Completing the square for a quartic single well

(a) A particle on the line has H = −d²/dx² + V with V = 2x⁴ − 2x³ − x/4 (ħ²/2m = 1). E₀ is its lowest energy. Bound E₀ from below by factorizing H, and from above by a trial state.
(b) As in (a), with V = 2x⁴ − 2x³ − x.
(c) As in (a), with V = 2x⁴ − 2x³ − 2x.

Bounds are rounded outwards (lower ones down, upper ones up). Gaps, and the percentages by which bounds miss, come from the rounded numbers as printed.

(a) For real W(x), integrating ‖ψ′ + Wψ‖² by parts gives H = A†A + U, with A = d/dx + W and U = V + W′ − W². As A†A ≥ 0, E₀ ≥ inf U, and a number lies under U if the difference can be written with no negative term.

With W = ax², U = (2 − a²)x⁴ − 2x³ + (2a − 1/4)x, and inf U is largest near a = 0.259. For W = x²/2,
  W′ = x and W² = x⁴/4
  U = 7x⁴/4 − 2x³ + 3x/4
  U + 1/6 = 7x⁴/4 − 2x³ + 3x/4 + 1/6 = (7/4)(x² − 4x/7 − 1/4)² + (17/56)(x + 7/17)² + 19/3264 ≥ 0
so E₀ ≥ −1/6 > −0.167.

With W = bx + a, U = 2x⁴ − 2x³ − b²x² − (2ab + 1/4)x + b − a², and inf U is largest near a = −0.503 and b = 1.11. For W = x − 1/2,
  W′ = 1 and W² = x² − x + 1/4
  U = 2x⁴ − 2x³ − x² + 3x/4 + 3/4
  U − 7/15 = 2x⁴ − 2x³ − x² + 3x/4 + 17/60 = 2(x² − x/2 − 3/8)² + 1/480 ≥ 0
so E₀ ≥ 7/15 > 0.466.

Upper bound. The mean energy of any trial state is at least E₀. Take ψ = φ = e^(−5(x − 1/3)²/6), so that ψ′/φ = 5/9 − 5x/3. Averaging over the normalized φ², x is Gaussian with mean 1/3 and variance 3/10, so ⟨x⟩ = 1/3, ⟨x²⟩ = 37/90, ⟨x³⟩ = 91/270 and ⟨x⁴⟩ = 3907/8100. Then
  kinetic = ⟨25x²/9 − 50x/27 + 25/81⟩ = 185/162 − 50/81 + 25/81 = 5/6
  potential = ⟨2x⁴ − 2x³ − x/4⟩ = 3907/4050 − 91/135 − 1/12 = 1679/8100
and E₀ ≤ 5/6 + 1679/8100 = 8429/8100 < 1.041.

So 0.466 ≤ E₀ ≤ 1.041, a gap of 41% of the zero-point energy (1.40). Numerically (uncertified) E₀ ≈ 0.9989. On the same scale the lower bounds −0.167 and 0.466 miss it by 83% and 38%, and the upper by 3.0%. In the numerical state, and for the last W, ⟨A†A⟩ makes up 31% of E₀ − 7/15 and ⟨U − 7/15⟩ the other 69%.

(b) With W = ax², U = (2 − a²)x⁴ − 2x³ + (2a − 1)x, and inf U is largest near a = 0.734. For W = 2x²/3,
  W′ = 4x/3 and W² = 4x⁴/9
  U = 14x⁴/9 − 2x³ + x/3
  U + 1/6 = 14x⁴/9 − 2x³ + x/3 + 1/6 = (14/9)(x² − 9x/14 − 1/4)² + (1/10)(x − 5/6)² + 11x²/315 ≥ 0
so E₀ ≥ −1/6 > −0.17.

With W = kx² + bx + a, U = (2 − k²)x⁴ − (2bk + 2)x³ − (2ak + b²)x² + (−2ab + 2k − 1)x + b − a², and inf U is largest near a = −0.572, b = 0.753 and k = 0.477. For W = x²/3 + 5x/6 − 2/3,
  W′ = 2x/3 + 5/6 and W² = x⁴/9 + 5x³/9 + x²/4 − 10x/9 + 4/9
  U = 17x⁴/9 − 23x³/9 − x²/4 + 7x/9 + 7/18
  U − 1/6 = 17x⁴/9 − 23x³/9 − x²/4 + 7x/9 + 2/9 = (x − 1)²[(17/9)(x + 11/34)² + 5/204] + x²/12 ≥ 0
so E₀ ≥ 1/6 > 0.16.

Upper bound. Take ψ = φ = e^(−(x − 1/2)²), so that ψ′/φ = 1 − 2x. Averaging over the normalized φ², x is Gaussian with mean 1/2 and variance 1/4, so ⟨x⟩ = 1/2, ⟨x²⟩ = 1/2, ⟨x³⟩ = 1/2 and ⟨x⁴⟩ = 5/8. Then
  kinetic = ⟨4x² − 4x + 1⟩ = 2 − 2 + 1 = 1
  potential = ⟨2x⁴ − 2x³ − x⟩ = 5/4 − 1 − 1/2 = −1/4
and E₀ ≤ 1 − 1/4 = 3/4 = 0.75.

So 0.16 ≤ E₀ ≤ 0.75, a gap of 34% of the zero-point energy (1.73). Numerically (uncertified) E₀ ≈ 0.682. On the same scale the lower bounds −0.17 and 0.16 miss it by 49% and 30%, and the upper by 3.9%. In the numerical state, and for the last W, ⟨A†A⟩ makes up 23% of E₀ − 1/6 and ⟨U − 1/6⟩ the other 77%.

(c) With W = ax², U = (2 − a²)x⁴ − 2x³ + (2a − 2)x, and inf U is largest near a = 0.739. For W = x²/2,
  W′ = x and W² = x⁴/4
  U = 7x⁴/4 − 2x³ − x
  U + 5/4 = 7x⁴/4 − 2x³ − x + 5/4 = (x − 1)²[(7/4)(x + 3/7)² + 13/14] ≥ 0
so E₀ ≥ −5/4 = −1.25.

With W = bx² + a, U = (2 − b²)x⁴ − 2x³ − 2abx² + (2b − 2)x − a², and inf U is largest near a = −0.488 and b = 1.04. For W = x² − 1/2,
  W′ = 2x and W² = x⁴ − x² + 1/4
  U = x⁴ − 2x³ + x² − 1/4
  U + 1/4 = x⁴ − 2x³ + x² = x²(x − 1)² ≥ 0
so E₀ ≥ −1/4 = −0.25.

Upper bound. Take ψ = φ = e^(−(x − 2/3)²), so that ψ′/φ = 4/3 − 2x. Averaging over the normalized φ², x is Gaussian with mean 2/3 and variance 1/4, so ⟨x⟩ = 2/3, ⟨x²⟩ = 25/36, ⟨x³⟩ = 43/54 and ⟨x⁴⟩ = 1363/1296. Then
  kinetic = ⟨4x² − 16x/3 + 16/9⟩ = 25/9 − 32/9 + 16/9 = 1
  potential = ⟨2x⁴ − 2x³ − 2x⟩ = 1363/648 − 43/27 − 4/3 = −533/648
and E₀ ≤ 1 − 533/648 = 115/648 < 0.18.

A more flexible state does better. Take ψ = (1 − 3x/8)φ with φ = e^(−3(x − 1)²/4), so that ψ′/φ = 9x²/16 − 33x/16 + 9/8. Averaging over the normalized φ², x is Gaussian with mean 1 and variance 1/3, so ⟨x⟩ = 1, ⟨x²⟩ = 4/3, ⟨x³⟩ = 2, ⟨x⁴⟩ = 10/3, ⟨x⁵⟩ = 6 and ⟨x⁶⟩ = 104/9. Then
  norm = ⟨9x²/64 − 3x/4 + 1⟩ = 3/16 − 3/4 + 1 = 7/16
  kinetic = ⟨81x⁴/256 − 297x³/128 + 1413x²/256 − 297x/64 + 81/64⟩ = 135/128 − 297/64 + 471/64 − 297/64 + 81/64 = 51/128
  potential = ⟨9x⁶/32 − 57x⁵/32 + 7x⁴/2 − 73x³/32 + 3x²/2 − 2x⟩ = 13/4 − 171/16 + 35/3 − 73/16 + 2 − 2 = −1/3
and E₀ ≤ (51/128 − 1/3)/(7/16) = 25/168 < 0.15.

So −0.25 ≤ E₀ ≤ 0.15, a gap of 19% of the zero-point energy (2.10). Numerically (uncertified) E₀ ≈ 0.104. On the same scale the lower bounds −1.25 and −0.25 miss it by 64% and 17%, and the upper bounds 0.18 and 0.15 by 3.6% and 2.2%. In the numerical state, and for the last W, ⟨A†A⟩ makes up 60% of E₀ + 1/4 and ⟨U + 1/4⟩ the other 40%.